The hyperfine ground state of a quantum dot with 102 nuclei

A spin 1/2, S₁, has H = Σ A S₁·I (model values, MHz) with 1 × ¹¹⁵In (I = 9/2, A = 30), 1 × ⁷¹Ga (I = 3/2, A = 15) and 100 × ²⁷Al (I = 5/2, A = 8). Bound the lowest energy E₀.

Bounds are rounded outwards (lower ones down, upper ones up), term by term in the sums for δ and for the coupled state. Errors come from the printed bounds.

E₀ is at least the sum of the minima of H's parts, and for spins a ≤ b a dot product lies between −a(b+1) and ab. Nucleus by nucleus, E₀ ≥ −30×(1/2)×(9/2 + 1) − 15×(1/2)×(3/2 + 1) − 100×8×(1/2)×(5/2 + 1) = −1501.25.

Call the groups' total spins S₂ to S₄. A star of bonds has no sign problem, so by Perron–Frobenius the ground state has each at its largest size, K = 9/2 for S₂, 3/2 for S₃ and 100×5/2 = 250 for S₄. Lieb–Mattis gives its total spin, S = |9/2 + 3/2 + 250 − 1/2| = 511/2. The collinear state gives E₀ ≤ −(1/2)×(30×9/2 + 15×3/2 + 8×250) = −1078.75, and group by group E₀ ≥ −30×(1/2)×(9/2 + 1) − 15×(1/2)×(3/2 + 1) − 8×(1/2)×(250 + 1) = −1105.25.

Slice the couplings into nested layers, each with one coupling to a sum of spins S(…):
  15 S₁·S₂ ≥ −15×(1/2)×(9/2 + 1) = −41.25
  7 S₁·S(2,3) ≥ −7×(1/2)×(6 + 1) = −24.5
  8 S₁·S(2,3,4) ≥ −8×(1/2)×(256 + 1) = −1028
So E₀ ≥ −1093.75.

For spin 1/2 and A > 0 the ground state has every group up and the central spin down, mixed with single flip-flops. Its energy is −ΣAK/2 − δ, where the secular equation reads δ = Σ A²K/(2ΣAK + 2δ − A). Here 2ΣAK = 4315 and A²K = 30²×9/2 = 4050, 15²×3/2 = 337.5, 8²×250 = 16000. The right side falls with δ, so upper and lower bounds alternate, starting from half the largest A:
  δ ≤ 15 gives δ ≥ 4050/4315 + 337.5/4330 + 16000/4337 ≥ 0.938 + 0.077 + 3.689 = 4.704
  δ ≥ 4.704 gives δ ≤ 4050/4294.408 + 337.5/4309.408 + 16000/4316.408 ≤ 0.944 + 0.079 + 3.707 = 4.73
So E₀ ≥ −(4315/4 + 4.73) = −1083.48, and E₀ ≤ −1083.454.

From above, couple spins of sizes a and b to c (a ⊗ b → c), step by step. In a coupled state Sᵢ acts as gᵢS(X) (projection theorem), with g = 1 at first. Joining X to Y adds the energy G times the product S(X)·S(Y), where G = Σ A gᵢgⱼ over the bonds between them:
  Align S(2,3,4) to 256: g = 3/512 for spin 3/2, 9/512 for spin 9/2 and 125/128 for spin 250.
  S₁ with S(2,3,4), 1/2 ⊗ 256 → 511/2: product (65535.75 − 0.75 − 65792)/2 = −128.5, G = 30×(9/512) + 15×(3/512) + 8×(125/128) = 4315/512, energy < −1082.96.
So E₀ ≤ −1082.96, with S = 511/2.

Diagonalizing 4 states certifies −1083.4782 ≤ E₀ ≤ −1083.4781 MHz. Measured from the upper end, and relative to the 4.7281 that it gains below the collinear state, the errors are 8836% for nuclei, 460% for groups, 217% for layers, 0.040% for δ's lower bound on E₀ and 11% for the coupled state. At total Sᶻ = 511/2, ⟨Sᶻ⟩ ≈ −0.498 for S₁, 4.500 for S₂, 1.500 for S₃ and 249.998 for S₄.